Testing the textbook uncertainty estimate for a three-term power-law potential in three dimensions

A particle in three dimensions has H = −∇² + V with V = 2r² + r/4 − 16/r (ħ²/2m = 1). E₀ is its lowest energy. The kinetic energy here is at least (9/4)/⟨r²⟩. Let C be the minimum over s > 0 of F = 9/(4s²) + V(s). Prove or refute the claim E₀ ≥ C.

Bounds are rounded outwards (lower ones down, upper ones up). Gaps and percentages come from the rounded numbers as printed.

The ground state has no node, so work among radial states. Here ∇²ψ = ψ″ + 2ψ′/r, with weight r².

Jensen's inequality would settle it if V were convex in r², but r/4 and −16/r are concave in it. Here F = 2s² + s/4 − 16/s + 9/(4s²), and
  s²(F + 57/2) = 2s⁴ + s³/4 + 57s²/2 − 16s + 9/4 = (256/9)(s − 9/32)² + 2s⁴ + s³/4 + s²/18 ≥ 0
while F(1/4) = 1/8 + 1/16 − 64 + 36 = −445/16 = −27.8125. So C is at most that, and at least −57/2 = −28.5.

The state ψ = e^(−ar) has ⟨rⁿ⁺¹⟩/⟨rⁿ⟩ = (n + 3)/(2a), and kinetic energy a². So ⟨H⟩ = a² + 6/a² + 3/(8a) − 16a, which has a minimum near a = 8.01, and a = 8 gives E₀ ≤ 64 + 3/32 + 3/64 − 128 = −4087/64 < −63.8593. That is less than C, so the claim is false.

A valid lower bound. For real W(r), integrating ‖ψ′ + Wψ‖² by parts gives H = A†A + U, with A = d/dr + W and U = V + div W − W², where div W = W′ + 2W/r (it is enough to treat ψ that vanish near r = 0). As A†A ≥ 0, E₀ ≥ inf U, and a number lies under U if the difference can be written with no negative term. With W = br + a, U = (2 − b²)r² + (1/4 − 2ab)r + 3b − a² + (2a − 16)/r, and inf U is largest near a = 8.00 and b = 0.0623. For W = r/16 + 8,
  div W = 3/16 + 16/r and W² = r²/256 + r + 64
  U = 511r²/256 − 3r/4 − 1021/16
  U + 5111/80 = 511r²/256 − 3r/4 + 3/40 = (15/8)(r − 1/5)² + 31r²/256 ≥ 0
so E₀ ≥ −5111/80 = −63.8875.

So −63.8875 ≤ E₀ ≤ −63.8593, a gap of 0.044% of the kinetic energy (64.2). Numerically (uncertified) E₀ ≈ −63.85973. On the same scale the lower bound misses it by 0.043%, and the upper by 0.00067%. C ≈ −28.21722 lies above the numerical E₀ by 56% of that scale.